Young-diagram inequalities for the SU(3) chain of linear tetramers

For each n ∈ ℤ, the sites aₙ, bₙ, cₙ and dₙ have three states (colours), P swaps two sites, and

H = Σₙ [4 [P(aₙ, bₙ) + P(cₙ, dₙ)] + 6 P(bₙ, cₙ) + P(dₙ, aₙ₊₁)].

Bound the ground-state energy per cell, e, in exact rationals.

Bounds and percentage ranges are rounded outwards (lower ends down, upper ends up), but values after ≈ are rounded to the nearest. The gap and percentages come from the printed bounds.

Averaged over n, let x = ⟨P(aₙ, bₙ) + P(cₙ, dₙ)⟩/2, y = ⟨P(bₙ, cₙ)⟩ and z = ⟨P(dₙ, aₙ₊₁)⟩, so that e = 8x + 6y + z. A block here is two groups of sites, with one coupling inside each and one between them. The sum P(A) of all swaps in a group equals Σ(column − row) over the boxes of its Young diagram, which has at most three rows and is written by row lengths. The swaps across are P(A; B) = P(A ∪ B) − P(A) − P(B), and α⊗β → γ gives the diagrams of A, B and A ∪ B. A block's lowest level, averaged over its images under the lattice's symmetries, is a linear inequality on the means, and a linear program combines these.

Single bonds give x ≥ −1, y ≥ −1 and z ≥ −1, so e ≥ −8 − 6 − 1 = −15. Such blocks of three, four, five or six gain nothing in x, y and z alone.

Bring in the uncoupled p = ⟨P(aₙ, cₙ) + P(bₙ, dₙ)⟩/2, which must cancel in the end:
- 2P(a₁, c₁; b₁) − P(a₁, c₁) is least for [11]⊗[1] → [111], at 2(−3 + 1) − (−1) = −3, tied with [2]⊗[1] → [21], so 2x + 2y − p ≥ −3.
- P(a₁, d₁; b₁, c₁) is least for [11]⊗[2] → [211], at −2 + 1 − 1 = −2, tied with [2]⊗[11] → [211] and [2]⊗[2] → [22], so x + p ≥ −1.
Then e = (8/3)(2x + 2y − p) + (8/3)(x + p) + (2/3)y + z ≥ −8 − 8/3 − 2/3 − 1 = −37/3 ≈ −12.3333. An optimal point is x = −2/3, y = −1, z = −1, p = −1/3.

All two-group blocks of up to six among seven consecutive sites (ordered a₁, b₁, c₁, d₁, a₂, …), with 15 unknowns, give e ≥ −663/55 ≈ −12.0545 from 7 inequalities, a separate certificate that is not printed. The uncoupled p was picked with hindsight, by trying subsets of the means in this program's certificate.

From above, take products of antisymmetrized blocks. A swap is −1 inside one, and between blocks its mean is the chance of equal colours. Periods of 1, 2 and 3 cells were searched.
- Single sites, repeated every cell: give colour 1 to a₁, c₁ and colour 2 to b₁, d₁. Then x = 0, y = 0 and z = 0, so e ≤ 0.
- Pairs, repeated every cell: antisymmetrize a₁b₁ in colours {1, 2} and c₁d₁ in colours {1, 3}. Then x = −1, y = 1/4 and z = 1/4, so e ≤ −25/4 = −6.25.
- Up to three sites, repeated every two cells: antisymmetrize a₁b₁c₁ in a singlet, d₁a₂ in colours {1, 2} and b₂c₂d₂ in a singlet. Then x = (−2×1 + 2×1/3)/4 = −1/3, y = −1 and z = (−1 + 1/3)/2 = −1/3, so e ≤ −9.

Numerically, weighted clusters of 9 sites certify e ≥ −11.454 (0.4 s for the best cluster tried), and a matrix-product state of bond dimension 32 certifies e ≤ −11.322 (3 s). The gap between the rational bounds −663/55 (from all two-group blocks) and −9 is 3.055, about 19% of the best upper bound's depth below the infinite-temperature energy of 5. By the numerical bounds, the rational lower bound's own error is 19 to 24% of that gap.

The matrix-product state has x = −0.7538, y = −0.8439, z = −0.2283 and p = −0.2157 (uncertified). Its excess over −37/3 is the sum of each inequality's slack times its multiplier:

inequality | slack | multiplier | product
2x + 2y − p ≥ −3 | 0.0203 | 8/3 | 0.0541
x + p ≥ −1 | 0.0305 | 8/3 | 0.0813
y ≥ −1 | 0.1561 | 2/3 | 0.1041
z ≥ −1 | 0.7717 | 1 | 0.7717

These products, from the rounded means, add up to 1.0112.